Cutting a 12-site piece of the triangular lattice into fragments: lower bounds in the Hubbard model

The sites, with one orbital each, lie on a triangular grid:

       1   2
 3   4       5
   6   7       8   9
        10  11  12

The 16 nearest-neighbour bonds are 1–2, 3–4, 6–7, 8–9, 10–11–12, 1–4, 2–5, 3–6, 4–6, 4–7, 5–8, 7–10, 8–11, 8–12 and 9–12. The Hamiltonian is H = −t Σ hᵢⱼ + U Σ nᵢ↑nᵢ↓, where hᵢⱼ = Σσ (c†ᵢσ cⱼσ + h.c.) hops along a bond. Here t = 1 and U = 4, so energies are in units of t.

We bound E₀, the lowest energy of this finite lattice model with 11 electrons, using interacting pieces of at most six sites.

Bounds are rounded outwards (lower ones down, upper ones up), unless marked “about”. Gaps and percentages come from the printed numbers.

From above, the best determinant found gives −7.980 and a Lanczos vector of spin 1/2 over 731,808 determinants gives E₀ ≤ −9.426, with a hopping energy of −13.9. For a lower bound, put xᵢ = nᵢ − 1 and qᵢ = xᵢ²/2. Since Σxᵢ = −1, the on-site terms equal 4Σqᵢ − 2, and any multiple μ(Σxᵢ + 1) can be subtracted. If H is cut into pieces, E₀ is at least the sum of their lowest eigenvalues, each taken over all electron numbers N and spins S (Anderson's bound).

Start with the stars (a site and its neighbours). A piece that lies inside a larger one is dropped. Each term is shared equally among those of the eight pieces that contain it. Here μ = −0.6, which leaves a constant of −1.4. Like pieces share a row.

piece | how many | N, S | energy ≥
−0.5(h₁₂ + h₁₄) + (4/3)(q₁ + q₂ + q₄) + 0.2(x₁ + x₂ + x₄) | 4 | 3, 1/2 | −0.794
−0.5(h₁₄ + h₄₆ + h₄₇ + h₆₇) − (h₃₄ + h₃₆) + (4/3)(q₁ + q₄ + q₇) + 4q₃ + 2q₆ + 0.2(x₁ + x₄ + x₇) + 0.6x₃ + 0.3x₆ | 2 | 4, 1 | −2.402
−0.5(h₄₆ + h₄₇ + h₆₇ + h₇,₁₀) + (4/3)(q₄ + q₇ + q₁₀) + 2q₆ + 0.2(x₄ + x₇ + x₁₀) + 0.3x₆ | 2 | 3, 1/2 | −1.310

So E₀ ≥ −1.4 − 4×0.794 − 2×2.402 − 2×1.310 = −12.000. The pieces' ground states disagree: ⟨h₄₇⟩ is 0.55 in {1, 3, 4, 6, 7} but 1.11 in {4, 6, 7, 10} (the symmetry-averaged trial state has 0.59), and ⟨q₄⟩ is 0.087 in {1, 2, 4} but 0.248 in {1, 3, 4, 6, 7} (the trial state has 0.171). Moving a little of a term to the piece where it contributes the higher energy raises the sum.

The next table tunes the shares, then adds a free-electron piece that spans the whole graph (its minimum is −Σ|one-electron levels|), and then lets overlapping pieces trade terms Sᵢ·Sⱼ, xᵢxⱼ and longer hops that cancel in the sum. Each entry has its own tuned μ.

pieces | how many | sites in each | equal | tuned | free piece | trades | gap/hopping energy | seconds
bonds | 16 | 2 | −22.03 | −21.75 | −14.63 | −14.63 | 37% | 0.8
stars | 8 | 3–5 | −11.97 | −10.67 | −10.67 | −10.64 | 8.7% | 1.3
connected triples | 22 | 3 | −15.72 | −13.36 | −12.51 | −12.21 | 20% | 1.7
connected sets of four | 28 | 4 | −14.65 | −11.09 | −11.09 | −10.73 | 9.4% | 3.8
bonds with all their neighbours | 8 | 4–6 | −11.54 | −10.24 | −10.24 | −9.99 | 4.1% | 9.0

For the bonds with all their neighbours, the three steps remove 61%, 0% and 12% of the equal shares' gap. Without the free piece, the tuned bonds do worse than simply dropping U, which gives about −16.68.

Here is a whole certificate on the bonds with all their neighbours, with the shares from the column “tuned” rounded. Here μ = −0.34, which leaves a constant of −1.66. Copies are images under the symmetry (1↔5, 3↔9, 4↔8, 6↔12, 7↔11). A piece's slack is its mean in the symmetry-averaged trial state less its bound.

piece | copies | N, S | energy ≥ | slack
−0.26h₁₂ − 0.5h₁₄ − 0.37h₃₄ − 0.34h₃₆ − 0.38h₄₆ − 0.27h₄₇ − 0.25h₆₇ + 1.81q₁ + 0.3q₂ + 1.34q₃ + 1.63q₄ + 1.31q₆ + 0.28q₇ + 0.05x₁ − 0.05x₂ + 0.06x₃ + 0.13x₄ + 0.09x₆ − 0.07x₇ | 2 | 6, 0 | −1.216 | 0.073
−0.43h₁₂ − 0.14h₁₄ − 0.31h₂₅ + 1.19q₁ + 1.7q₂ + 0.03q₄ + 0.33q₅ + 0.08x₁ + 0.22x₂ + 0.06x₄ + 0.07x₅ | 2 | 4, 0 | −0.638 | 0.095
−0.36h₁₄ − 0.63h₃₄ − 0.66h₃₆ − 0.58h₄₆ − 0.65h₄₇ − 0.67h₆₇ − 0.26h₇,₁₀ + 0.67q₁ + 2.66q₃ + 2.28q₄ + 2.59q₆ + 2.53q₇ − 0.04q₁₀ + 0.14x₁ + 0.28x₃ + 0.17x₄ + 0.26x₆ + 0.3x₇ + 0.09x₁₀ | 2 | 6, 0 | −1.839 | 0.119
−0.04h₄₆ − 0.08(h₄₇ + h₆₇) − 0.42h₇,₁₀ − 0.32h₁₀,₁₁ + 0.06q₄ + 0.1q₆ + 0.89q₇ + 2.04q₁₀ + 0.3q₁₁ − 0.02x₄ − 0.01x₆ + 0.1x₇ + 0.08x₁₀ + 0.01x₁₁ | 2 | 4, 0 | −0.602 | 0.125

So E₀ ≥ −1.66 − 2×1.216 − 2×0.638 − 2×1.839 − 2×0.602 = −10.250. The slacks of all copies add up to 0.824, which is this certificate's gap, and 30% of that lies in the piece on {4, 6, 7, 10, 11} and its image. The best entry in the table of all the cuts gives −9.99 ≤ E₀ ≤ −9.426.